Two qubits, and one mode with anisotropic coupling

With Pauli matrices X, Y, Z and an untruncated oscillator a, in units of a's quantum,
H = 0.5(Z₁ + Z₂) + a†a + [(0.6X₁ + 0.3iY₁ + 0.3X₂ + 0.15iY₂)a† + h.c.].
Bound the ground energy E from below, by sums of squares and by constraints on the ground state's moments.

Bounds are rounded outwards (lower ones down, upper ones up). Gaps and percentages come from the printed numbers, unless stated otherwise.

H is real and commutes with Z₁Z₂(−1)^(a†a). A Ritz state with up to 8 quanta gives E ≤ −1.50760525, which is S ≈ 0.508 below the uncoupled level at −1.000. Dropping the square A†A with A = 0.6X₁ + 0.3iY₁ + 0.3X₂ + 0.15iY₂ + a leaves −0.5625 + 0.86Z₁ + 0.59Z₂ − 0.36X₁X₂ − 0.09Y₁Y₂, so E ≥ −2.0375, a gap of 1.0 S.

Any other squares A†A may be dropped too, if what remains acts on the qubits alone. Letting A combine a, a† and qubit operators of the same symmetry gives −1.5590, closing 90% of that gap. Further terms in A, the best pair first, with the runners-up in brackets:
Z₁a and Z₁a†: −1.5114, 99% closed (in their place, the pair with X₁X₂a would reach about −1.5215 and that with Z₁Z₂a −1.5266).

Pruned and rounded, such a certificate is H = R + Σ Qᵢⱼvᵢ†vⱼ, with Q positive semidefinite and given by its lower triangle:
v = (X₁, iY₁, X₂, iY₁Z₂, iZ₁Y₂, a, a†, Z₁a, Z₁a†),
Q = [0.463; −0.368, 0.413; 0.197, −0.125, 0.095; −0.177, 0.197, −0.06, 0.096; 0.168, −0.187, 0.057, −0.089, 0.087; 0.453, −0.158, 0.25, −0.078, 0.074, 0.798; 0.147, −0.162, 0.05, −0.078, 0.074, 0.066, 0.066; 0.148, −0.165, 0.05, −0.079, 0.075, 0.065, 0.065, 0.068; −0.148, 0.165, −0.05, 0.079, −0.075, −0.065, −0.065, −0.066, 0.068].
Expanding reproduces H's terms with oscillators, for example:
X₁a: 0.453 + 0.147 − 0.165 + 0.165 = 0.6
iY₁a: −0.148 − 0.148 + 0.158 − 0.162 = −0.3
X₂a: 0.25 + 0.05 = 0.3
iY₂a: −0.075 − 0.075 = −0.15
a†a: 0.798 + 0.066 + 0.068 + 0.068 = 1
X₁Z₂a: −0.079 + 0.079 = 0
iY₁Z₂a: 0.078 − 0.078 = 0
Z₁X₂a: 0.05 − 0.05 = 0
iZ₁Y₂a: −0.074 + 0.074 = 0
a²: 0.066 − 0.066 = 0
What remains is R = −1.288 − 0.106(Z₁ − Z₂) − 0.216(X₁X₂ + Y₁Y₂) − 0.24Z₁Z₂, whose lowest eigenvalue gives E ≥ −1.53. This short version closes 96% of the first gap.

Allowing every A that is linear in the oscillator is the same as minimizing ⟨H⟩ over moments of degree 2 with all ⟨A†A⟩ ≥ 0, and gives −1.507704. An eigenstate also has ⟨[H, O]⟩ = 0, which that optimum violates. Of the most violated cases, these four gain most, with shares from unrounded bounds:
[H, X₂a] = −0.3 + 0.15Z₂ − 0.6X₁X₂ − 0.3iY₁X₂ − X₂a + iY₂a − 0.3(Z₂a² − Z₂a†a) has the mean 0.0027. Imposed alone, it closes 3.5% of what is left.
[H, Z₁X₂a] = −0.3Z₁ − 0.3X₁X₂ − 0.6iY₁X₂ + 0.15Z₁Z₂ − Z₁X₂a + iZ₁Y₂a + 0.6(X₁X₂a² − X₁X₂a†a) − 1.2i(Y₁X₂a² + Y₁X₂a†a) − 0.3(Z₁Z₂a² − Z₁Z₂a†a) has the mean 0.0037. Imposed alone, it closes 3.3% of what is left.
[H, iY₂a] = 0.15 − 0.3Z₂ − 0.6iX₁Y₂ + 0.3Y₁Y₂ + X₂a − iY₂a − 0.6(Z₂a² + Z₂a†a) has the mean 0.0036. Imposed alone, it closes 2.8% of what is left.
[H, X₁Z₂a] = −0.6Z₂ − 0.15X₁X₂ − 0.3iX₁Y₂ + 0.3Z₁Z₂ − X₁Z₂a + iY₁Z₂a + 0.3(X₁X₂a² − X₁X₂a†a) − 0.6i(X₁Y₂a² + X₁Y₂a†a) − 0.6(Z₁Z₂a² − Z₁Z₂a†a) has the mean −0.0024. Imposed alone, it closes 2.0% of what is left.
A ground state has ⟨O†[H, O]⟩ ≥ 0 as well, since O cannot lower its energy. One case limits the fourth moment:
O = a²: ⟨1.2X₁a†²a + 0.6iY₁a†²a + 0.6X₂a†²a + 0.3iY₂a†²a + 2a†²a²⟩ ≤ 0.

In the table O runs over the products whose commutator fits the degree, and ⟨Oᵢ†[H, Oⱼ]⟩ is a positive matrix.
constraints | moments | lower bound | gap/S | time
degree 2: squares | 27 | −1.507704 | 1.9e-4 | 9 ms
and [H, O] | 27 | −1.5076093 | 8.0e-6 | 10 ms
and O†[H, O] | 27 | −1.5076093 | 8.0e-6 | 20 ms
degree 4: squares alone | 65 | −1.507704 | 1.9e-4 | 20 ms
and O†[H, O] for O = a² | 65 | −1.5076119 | 1.3e-5 | 20 ms
and [H, O] | 65 | −1.50760610 | 1.7e-6 | 20 ms
and O†[H, O] | 65 | −1.50760536* | 2.2e-7 | 60 ms
*Proved, but the solver was too inaccurate to tell whether these constraints give more.
Squares of degree 4 alone gain nothing, as their quartic terms cannot cancel. The solver's residuals are bounded with the ground state's ‖aᵏψ‖ ≤ 1.35ᵏ, which follows from taking those powers for O. Maximizing ⟨H⟩ under the last row's constraints gives E ≤ −1.5076051 with no trial state.

With ⟨H⟩ held below the Ritz bound, the sixth row encloses these moments of the equal mixture of ground states:
moment | first row's optimum (uncertified) | proved
⟨Z₁⟩ | −0.677 | [−0.6765, −0.6763]
⟨Z₂⟩ | −0.840 | [−0.8407, −0.8406]
⟨X₁a⟩ | −0.482 | [−0.4818, −0.4816]
⟨iY₁a⟩ | 0.288 | [0.2877, 0.2878]
⟨X₂a⟩ | −0.374 | [−0.3721, −0.3720]
⟨iY₂a⟩ | 0.210 | [0.2106, 0.2107]
⟨a²⟩ | 0.283 | [0.2827, 0.2828]
⟨a†a⟩ | 0.289 | [0.2880, 0.2881]